Charge transfer with three strictly correlated electrons on 9 sites of a triangular lattice

A finite lattice model has three electrons, at most one per site. Along two unit vectors at 60°, the sites are A (0,0), B (1,0), C (0,1), D (1,1), E (4,0), F (5,0), G (3,1), H (4,1), J (5,1):

  A B     E F
   C D   G H J

The Coulomb pair energy 100/r is rounded to w = 100, 58, 50, 38, 33, 28, 25, 22, 20, 18 at squared distances r² = 1, 3, 4, 7, 9, 13, 16, 21, 25, 31. For 0 ≤ x ≤ 0.6 the mean occupations are ρ = A 0.1, B x, C 0.2, D x, E 0.3, F 0.6 − x, G 0.4, H 0.5, J 0.9 − x. A plan is a mixture of configurations (lists of occupied sites) with these means, and V(x) is the least mean repulsion of any plan.

The pair energies are
    B   C   D  E   F   G   H   J
A 100 100  58 25  20  28  22  18
B     100 100 33  25  38  28  22
C         100 28  22  33  25  20
D             38  28  50  33  25
E                100 100 100  58
F                     58 100 100
G                        100  50
H                            100

Lower bounds. For a potential u on the sites, let c be the least of repulsion minus summed u over the 84 configurations. Averaging over a plan gives V(x) ≥ c + Σ u_i ρ_i(x), a line of slope u_B + u_D − u_F − u_J. Each u below is optimal at the stated x, and a configuration that attains c is in brackets.
1. At x = 0, u = (0, 10, 5, 16, 118, 154, 71, 157, 152) has c = 101 − 270 = −169 (AEJ) and Σuρ = 372.5 − 280x, so V ≥ 203.5 − 280x.
2. At x = 0.6, u = (0, 48, 41, 59, 58, 10, 58, 50, 0) has c = 121 − 117 = 4 (ADE) and Σuρ = 79.8 + 97x, so V ≥ 83.8 + 97x.
3. Lines 1 and 2 cross at x ≈ 0.32, where u = (0, 14, 7, 22, 112, 105, 109, 149, 102) has c = 96 − 211 = −115 (AGJ) and Σuρ = 307.9 − 171x, so V ≥ 192.9 − 171x.
4. Lines 1 and 3 cross at x ≈ 0.10, where u = (0, 10, 5, 18, 118, 118, 107, 157, 116) has c = 101 − 234 = −133 (AEJ) and Σuρ = 332.9 − 206x, so V ≥ 199.9 − 206x.
5. Lines 2 and 3 cross at x ≈ 0.41, where u = (0, 48, 41, 59, 58, 48, 58, 88, 38) has c = 113 − 147 = −34 (ADH) and Σuρ = 155.8 + 21x, so V ≥ 121.8 + 21x.
6. Lines 1 and 4 cross at x ≈ 0.05, where u = (0, 10, 5, 18, 118, 152, 73, 157, 150) has c = 101 − 268 = −167 (AEJ) and Σuρ = 370.3 − 274x, so V ≥ 203.3 − 274x.
7. Lines 3 and 4 cross at x = 0.2, where u = (0, 13, 7, 21, 112, 112, 109, 150, 109) has c = 96 − 218 = −122 (AGJ) and Σuρ = 318.9 − 187x, so V ≥ 196.9 − 187x.
8. Lines 3 and 5 cross at x ≈ 0.37, where u = (0, 14, 7, 22, 55, 48, 52, 92, 45) has c = 113 − 114 = −1 (ADH) and Σuρ = 154 − 57x, so V ≥ 153 − 57x.
9. Lines 4 and 7 cross at x ≈ 0.16, where u = (0, 11, 5, 19, 112, 112, 107, 150, 109) has c = 101 − 221 = −120 (AEJ) and Σuρ = 317.7 − 191x, so V ≥ 197.7 − 191x.
10. Lines 4 and 9 cross at x ≈ 0.15, where u = (0, 11, 5, 19, 119, 119, 107, 157, 116) has c = 101 − 235 = −134 (AEJ) and Σuρ = 333.8 − 205x, so V ≥ 199.8 − 205x.

Upper bounds. At both ends, and wherever the highest line changes, a plan attains it:
x = 0: 0.4 FGJ + 0.3 EHJ + 0.1 AHJ + 0.1 CFH + 0.1 CFJ costs 0.4·208 + 0.3·258 + 0.1·140 + 0.1·147 + 0.1·142 = 203.5.
Lines 1 and 6, x = 0.2/6 = 1/30: 0.4 FGJ + 7/30 EHJ + 2/15 CFH + 1/15 AEJ + 1/15 CHJ + 1/30 AHJ + 1/30 BHJ + 1/30 DFJ costs 0.4·208 + (7/30)·258 + (2/15)·147 + (1/15)·101 + (1/15)·145 + (1/30)·140 + (1/30)·150 + (1/30)·153 = 1165/6.
Lines 6 and 4, x = 3.4/68 = 0.05: 0.4 FGJ + 0.2 EHJ + 0.15 CFH + 0.1 AEJ + 0.05 BHJ + 0.05 CHJ + 0.05 DHJ costs 0.4·208 + 0.2·258 + 0.15·147 + 0.1·101 + 0.05·150 + 0.05·145 + 0.05·158 = 189.6.
Lines 4 and 10, x = 0.1: 0.3 FGJ + 0.2 CFH + 0.1 AEJ + 0.1 BHJ + 0.1 DHJ + 0.1 EGJ + 0.1 EHJ costs 0.3·208 + 0.2·147 + 0.1·101 + 0.1·150 + 0.1·158 + 0.1·208 + 0.1·258 = 179.3.
Lines 10 and 9, x = 2.1/14 = 0.15: 0.2 CFH + 0.2 EGJ + 0.2 FGJ + 0.15 BHJ + 0.1 AEJ + 0.1 DHJ + 0.05 DFH costs 0.2·147 + 0.2·208 + 0.2·208 + 0.15·150 + 0.1·101 + 0.1·158 + 0.05·161 = 169.05.
Lines 9 and 7, x = 0.8/4 = 0.2: 0.2 BHJ + 0.2 DFH + 0.2 EGJ + 0.1 AGJ + 0.1 CEJ + 0.1 CFH + 0.1 FGJ costs 0.2·150 + 0.2·161 + 0.2·208 + 0.1·96 + 0.1·106 + 0.1·147 + 0.1·208 = 159.5.
Lines 7 and 3, x = 4/16 = 0.25: 0.25 DFH + 0.2 EGJ + 0.15 BHJ + 0.1 AGJ + 0.1 BFH + 0.1 CEJ + 0.1 CGJ costs 0.25·161 + 0.2·208 + 0.15·150 + 0.1·96 + 0.1·153 + 0.1·106 + 0.1·103 = 150.15.
Lines 3 and 8, x = 39.9/114 = 0.35: 0.3 BGJ + 0.25 DFH + 0.2 CEH + 0.1 AGJ + 0.1 DEJ + 0.05 BHJ costs 0.3·110 + 0.25·161 + 0.2·153 + 0.1·96 + 0.1·121 + 0.05·150 = 133.05.
Lines 8 and 5, x = 31.2/78 = 0.4: 0.4 BGJ + 0.2 CEH + 0.2 DFH + 0.1 ADH + 0.1 DEJ costs 0.4·110 + 0.2·153 + 0.2·161 + 0.1·113 + 0.1·121 = 130.2.
Lines 5 and 2, x = 38/76 = 0.5: 0.3 BGJ + 0.2 BDH + 0.1 ADH + 0.1 CEH + 0.1 CFG + 0.1 DEH + 0.1 DEJ costs 0.3·110 + 0.2·161 + 0.1·113 + 0.1·153 + 0.1·113 + 0.1·171 + 0.1·121 = 132.3.
x = 0.6: 0.4 BDH + 0.2 BGJ + 0.1 ADE + 0.1 CEG + 0.1 CGJ + 0.1 DEH costs 0.4·161 + 0.2·110 + 0.1·121 + 0.1·161 + 0.1·103 + 0.1·171 = 142.
Mixing neighbouring plans attains it in between, so V is exact throughout. Its greatest sag below its end-to-end chord is 34.58, and relative to that the largest gap was 69% with 2 lines, 20% with 3 or 4, 6.7% with 5 to 7, 0.49% with 8 and 0.13% with 9.

At a kink two potentials are optimal, so their difference stops a combination of counts n from fluctuating:
x | slope | in every optimal plan
1/30 | −280 → −274 | n(DG) − n(FJ) = −1
0.05 | −274 → −206 | n(G) − n(FJ) = −1
0.1 | −206 → −205 | n(BDEF) = 1
0.15 | −205 → −191 | n(EFHJ) = 2
0.2 | −191 → −187 | n(BCDG) = 1
0.25 | −187 → −171 | n(BD) − n(H) − 7n(FJ) = −7, and also n(FJ) = 1
0.35 | −171 → −57 | n(ABCD) = 1
0.4 | −57 → 21 | 37n(D) + 34n(BC) + 6n(G) + 3n(E) − 4n(H) − 7n(J) = 33, and also n(HJ) = 1
0.5 | 21 → 97 | n(FHJ) = 1
For any bias b between −171 and −57, V(x) − bx is least at x = 0.35.